Counting the bound states of the well (1 + r²)e^(−r²)

In the continuum in three dimensions, H = −∇² + V(r) (ħ = 1, mass ½), with V(r) = −40(1 + r²)e^(−r²). For E = 0, −10 and −22, limit the number N(ℓ) of levels below E with angular momentum ℓ, and the total Σ(2ℓ + 1)N(ℓ).

Limits and their constants are rounded outwards to the digits shown (lower ones down, upper ones up), before being turned into whole counts. The tables' limits and the percentages come from the printed numbers.

In t = ln r, N(ℓ) counts the levels of −d²/dt² − q below −λ², where λ = ℓ + ½ and q = r²(E − V). At E = 0, q = 40r²(1 + r²)e^(−r²), which peaks at r ≈ 1.3. As q ≤ 33.6 ≤ 6.5², only ℓ ≤ 5 can count (Hardy). Each nodal interval needs its own share of ∫q₊^p dt, where q₊ = max(q, 0) (Bargmann for p = 1, otherwise Glaser–Martin–Grosse–Thirring):
∫q₊ dt = 40, times 1/2, gives N ≤ 20.00/λ
∫q₊² dt = 900, times 3/16, gives N ≤ 168.8/λ³
∫q₊⁴ dt = 698437.5, times 945/8192, gives N ≤ 80570/λ⁷
∫√q₊ dt ≈ 10.737, times 2/π, gives N ≤ 6.84, as V is monotonic (Calogero–Cohn)
Solvable wells in t, with y ∝ r^b, give both limits. Morse's c + A(2y − y²) has ⌈(√A − √(λ² − c))/|b| − ½⌉ levels. Pöschl and Teller's c + Ay/(1 + y)² has ⌈(√(A + b²/4) − 2√(λ² − c))/b − ½⌉ levels. A negative count means none. Interval arithmetic proves:
(a) Aimed at ℓ = 4, y = (r/1.3)^(5/4) allows q ≥ −18.37 + 51(2y − y²), so N ≥ ⌈5.213 − 4√(λ² + 18.37)/5⌉.
(b) Aimed at ℓ = 0, y = (r/1.3)² allows q ≥ 33(2y − y²), so N ≥ ⌈2.372 − λ/2⌉.
(c) Aimed at ℓ = 4, y = (r/1.2)⁴ allows q ≤ 7.82 + 112y/(1 + y)², so N ≤ ⌈2.193 − √(λ² − 7.82)/2⌉ for λ² > 7.82.
(d) Aimed at ℓ = 0, y = (r/1.2)^(5/2) allows q ≤ 0.16 + 136y/(1 + y)², so N ≤ ⌈4.192 − 4√(λ² − 0.16)/5⌉.
The table has the three integral limits that depend on λ, which are to be rounded down, and the lettered ones, which are to be rounded up. Then come the range that all the limits prove, Calogero and Cohn's included, and the true N from a validated node count.
ℓ | p=1 | p=2 | p=4 | (a) | (b) | (c) | (d) | proved | N
0 | 40.0 | 1360 | 10400000 | 1.76 | 2.12 | none | 3.96 | 3–4 | 3
1 | 13.4 | 50.1 | 4720 | 1.58 | 1.62 | none | 3.04 | 2–4 | 3
2 | 8.00 | 10.9 | 133 | 1.24 | 1.12 | none | 2.22 | 2–3 | 2
3 | 5.72 | 3.94 | 12.6 | 0.78 | 0.62 | 1.15 | 1.42 | 1–2 | 1
4 | 4.45 | 1.86 | 2.16 | 0.24 | 0.12 | 0.44 | 0.61 | 1 | 1
5 | 3.64 | 1.02 | 0.53 | −0.37 | −0.38 | −0.17 | −0.19 | 0 | 0
The total, 38, is bracketed by 3 + 6 + 10 + 7 + 9 = 35 and 4 + 12 + 15 + 14 + 9 = 54. For ℓ ≤ 5, Bargmann alone allows 223, and all the integrals 84. Numerically, as λ rises from ½, N drops at λ ≈ 1.695, 3.352 and 5.012. These have Σλ ≈ 10.059 and Σλ³ ≈ 168.43, which are 50% and 99.8% of their Lieb–Thirring limits, 20.00 and 168.8.

At E = −10, q = 40r²(1 + r²)e^(−r²) − 10r², which peaks at r ≈ 1.1 and vanishes at 1.64. As q ≤ 19.82 ≤ 4.5², only ℓ ≤ 3 can count. The integrals are about 20.183, 268.94, 72954 and 7.0673, so N ≤ 10.10/λ, 50.43/λ³, 8416/λ⁷ and 4.50.
(a) Aimed at ℓ = 0, y = (r/1.1)² allows q ≥ −0.05 + 19(2y − y²), so N ≥ ⌈1.679 − √(λ² + 0.05)/2⌉.
(b) Aimed at ℓ = 2, y = (r/0.98)⁴ allows q ≤ 2.84 + 76y/(1 + y)², so N ≤ ⌈1.737 − √(λ² − 2.84)/2⌉ for λ² > 2.84.
(c) Aimed at ℓ = 0, y = (r/0.87)³ allows q ≤ 0.2 + 96y/(1 + y)², so N ≤ ⌈2.805 − 2√(λ² − 0.2)/3⌉.
ℓ | p=1 | p=2 | p=4 | (a) | (b) | (c) | proved | N
0 | 20.2 | 404 | 1080000 | 1.40 | none | 2.66 | 2–3 | 2
1 | 6.74 | 14.95 | 493 | 0.92 | none | 1.86 | 1–2 | 2
2 | 4.04 | 3.23 | 13.8 | 0.42 | 0.82 | 1.17 | 1 | 1
3 | 2.89 | 1.18 | 1.31 | −0.08 | 0.21 | 0.50 | 0–1 | 1
The total, 20, is bracketed by 2 + 3 + 5 = 10 and 3 + 6 + 5 + 7 = 21.

At E = −22, q = 40r²(1 + r²)e^(−r²) − 22r², which peaks at r ≈ 0.87 and vanishes at 1.23. As q ≤ 8.31 ≤ 3.5², only ℓ ≤ 2 can count. The integrals are about 7.8827, 43.432, 2050.8 and 4.3386, so N ≤ 3.942/λ, 8.144/λ³, 236.6/λ⁷ and 2.77.
(a) Aimed at ℓ = 0, y = (r/0.87)² allows q ≥ −0.08 + 7.5(2y − y²), so N ≥ ⌈0.869 − √(λ² + 0.08)/2⌉.
(b) Aimed at ℓ = 2, y = (r/0.86)⁴ allows q ≤ 1.85 + 26y/(1 + y)², so N ≤ ⌈0.870 − √(λ² − 1.85)/2⌉ for λ² > 1.85.
(c) Aimed at ℓ = 0, y = (r/0.74)³ allows q ≤ 0.11 + 36.4y/(1 + y)², so N ≤ ⌈1.573 − 2√(λ² − 0.11)/3⌉.
ℓ | p=1 | p=2 | p=4 | (a) | (b) | (c) | proved | N
0 | 7.89 | 65.2 | 30300 | 0.58 | none | 1.33 | 1–2 | 1
1 | 2.63 | 2.42 | 13.9 | 0.10 | 0.56 | 0.60 | 1 | 1
2 | 1.58 | 0.53 | 0.39 | −0.39 | −0.17 | −0.07 | 0 | 0
The total, 4, is bracketed by 1 + 3 = 4 and 2 + 3 = 5.